Building a superpotential for a charge screened by a Gaussian cloud, one function at a time

In the continuum in three dimensions, H = −½∇² + V(r) in atomic units, with V(r) = −erfc(0.05r)/r. Bound the lowest level E with ℓ = 0 and with ℓ = 1 by factorizing H. Errors are relative to the binding energy.

Bounds are rounded outwards (lower ones down, upper ones up). Errors come from the printed numbers, unless stated otherwise.

For ℓ = 0 and any φ(r), let A = d/dr − 1/r + φ. On reduced radial functions H = ½A†A + L, where L = V + ½(φ′ + 2φ/r − φ²), so E ≥ inf L (Barta), as A†A ≥ 0. If the solution of Au = 0 has a finite norm and energy, it gives the upper bound ⟨L⟩. Maximizing inf L is a convex problem. Of 27 candidate terms, each step adds the one that does best and can be rounded and proved in interval arithmetic, with near ties going to the shorter formula. A few of the others, picked by rank, are compared with it, using unrounded and uncertified optima. The tables give each step's bounds, L at a few radii, and the time to round and prove the lower bound. Errors are measured from the middle of the node count's interval.

1. Alone, a constant leaves an error of 13%. Using 1/(5 + r) instead would make it 1.5 times as large, and using e^(−0.2r) instead would make it 1.8 times as large. With φ = 1, L = 1/r − 0.5 − erfc(0.05r)/r ≥ −0.5, tightest at r = ∞. Here u = r exp(−r).
2. Adding 1/(5 + r) removes 92% of the error. That gain would be 99% as large with e^(−0.2r), 54% with 1/r and under 1% with r e^(−r). With φ = 0.946 + 0.32/(5 + r), L = 0.946/r − 0.447458 − erfc(0.05r)/r + 0.32/(r(5 + r)) − 0.30272/(5 + r) − 0.2112/(5 + r)² ≥ −0.4482, tightest at r ≈ 0.89. Here u = r (5 + r)^(−0.32) exp(−0.946r).
3. Adding r/(25 + r²) removes 95% of the error. That gain would be about as large with r e^(−0.2r), 88% with r/√(4 + r²) and under 1% with 1/r. With φ = 0.942 + 0.297/(5 + r) + 0.2206r/(25 + r²), L = 0.942/r − 0.443682 − erfc(0.05r)/r + 0.297/(r(5 + r)) − 0.279774/(5 + r) + 0.3309/(25 + r²) − 0.2078052r/(25 + r²) − 0.1926045/(5 + r)² − 0.0655182r/((5 + r)(25 + r²)) − 0.24493218r²/(25 + r²)² ≥ −0.44395, tightest at r ≈ 0.66 and 2.5.
4. Adding r/(1 + r²) removes 66% of the error. That gain would be 90% as large with r e^(−r²). With φ = 0.942 + 0.2905/(5 + r) + 0.218r/(25 + r²) + 0.00198r/(1 + r²), φ′ = −0.2905/(5 + r)² − 0.218(5 + r)(r − 5)/(25 + r²)² − 0.00198(1 + r)(r − 1)/(1 + r²)² and L ≥ −0.443799, tightest at r ≈ 0.88 and 2.2.
5. Adding r e^(−0.04r²) removes 66% of the error. That gain would be 21% as large with e^(−0.2r). With φ = 0.942 + 0.2905/(5 + r) + 0.397r/(25 + r²) + 0.00193r/(1 + r²) − 0.00708r e^(−0.04r²), φ′ = −0.2905/(5 + r)² − 0.397(5 + r)(r − 5)/(25 + r²)² − 0.00193(1 + r)(r − 1)/(1 + r²)² + 0.0002832(2r² − 25)e^(−0.04r²) and L ≥ −0.443748, tightest at r ≈ 0.21, 0.89 and 2.4.

A validated node count gives −0.443721372 < E < −0.443721371.
step | lower | error | upper | error | L(0.2) | L(0.67) | L(1.3) | L(2.4) | L(5) | time
1 | −0.5 | 13% | −0.443721302 | 0.000016% | −0.444 | −0.444 | −0.444 | −0.444 | −0.445 | 5 ms
2 | −0.4482 | 1.0% | −0.443696 | 0.0057% | −0.4194 | −0.4474 | −0.4470 | −0.4406 | −0.4290 | 30 ms
3 | −0.44395 | 0.052% | −0.44372117 | 0.000045% | −0.44117 | −0.44395 | −0.44377 | −0.44394 | −0.44125 | 50 ms
4 | −0.443799 | 0.017% | −0.44372110 | 0.000061% | −0.443787 | −0.443783 | −0.443775 | −0.443789 | −0.44083 | 0.1 s
5 | −0.443748 | 0.0060% | −0.4437213677 | 8.6×10⁻⁷% | −0.443744 | −0.443734 | −0.443727 | −0.443746 | −0.443400 | 0.1 s

Refitting without one term multiplies the final unrounded error by 18 (a constant), 2200 (1/(5 + r)), 5.5 (r/(25 + r²)), 7.4 (r/(1 + r²)) and 3.0 (r e^(−0.04r²)). At step 5 the dual optimum (uncertified), the lowest-energy distribution that these terms can't rule out, puts probabilities 0.046, 0.538, 0.410 and 0.006 at r ≈ 0.211, 0.887, 2.37 and 7.24. Its ⟨r⟩ ≈ 1.50 and ⟨V⟩ ≈ −0.942 compare with the true 1.50 and −0.943.

For ℓ = 1, L = V + ½(φ′ + 4φ/r − φ²).

1. Alone, 1/(20 + r) leaves an error of 14%. Using e^(−0.05r) instead would make it 1.2 times as large, and using 1/√r instead would make it 3.8 times as large. With φ = 12/(20 + r), L = −erfc(0.05r)/r + 24/(r(20 + r)) − 78/(20 + r)² ≥ −0.0798, tightest at r ≈ 3.9. Here u = r² (20 + r)⁻¹².
2. Adding r e^(−0.05r) removes 98% of the error. That gain would be 99.5% as large with r/√(100 + r²). With φ = 10.002/(20 + r) + 0.0242r e^(−0.05r), L = 0.0605e^(−0.05r) − 0.000605r e^(−0.05r) − erfc(0.05r)/r − 0.00029282r²e^(−0.1r) + 20.004/(r(20 + r)) − 0.2420484r e^(−0.05r)/(20 + r) − 55.021002/(20 + r)² ≥ −0.07012, tightest at r ≈ 5.1. Here u = r² (20 + r)^(−10.002) exp(9.68e^(−0.05r) + 0.484r e^(−0.05r)).
3. Adding r e^(−0.01r²) removes 89% of the error. That gain would be 95% as large with a constant. With φ = 10.0014/(20 + r) + 0.026r e^(−0.05r) − 0.00163r e^(−0.01r²), φ′ = −10.0014/(20 + r)² + 0.0013(20 − r)e^(−0.05r) + 0.0000326(r² − 50)e^(−0.01r²) and L ≥ −0.069973, tightest at r ≈ 2.7.

A validated node count gives −0.069955369 < E < −0.069955368.
step | lower | error | upper | error | L(1) | L(2.8) | L(4.7) | L(7.4) | L(10) | time
1 | −0.0798 | 14% | −0.0688 | 1.7% | 0.0224 | −0.0752 | −0.0785 | −0.0667 | −0.0546 | 9 ms
2 | −0.07012 | 0.24% | −0.0699522 | 0.0045% | −0.07008 | −0.07004 | −0.07011 | −0.06992 | −0.06909 | 40 ms
3 | −0.069973 | 0.025% | −0.06995511 | 0.00037% | −0.069948 | −0.069973 | −0.069968 | −0.069971 | −0.069900 | 70 ms

At step 3 the dual optimum (uncertified), the lowest-energy distribution that these terms can't rule out, puts probabilities 0.515 and 0.485 at r ≈ 2.82 and 7.52. Its ⟨r⟩ ≈ 5.10 and ⟨V⟩ ≈ −0.192 compare with the true 5.07 and −0.192.

These factorizations alone put the excitation energy between 0.373748 and 0.373793.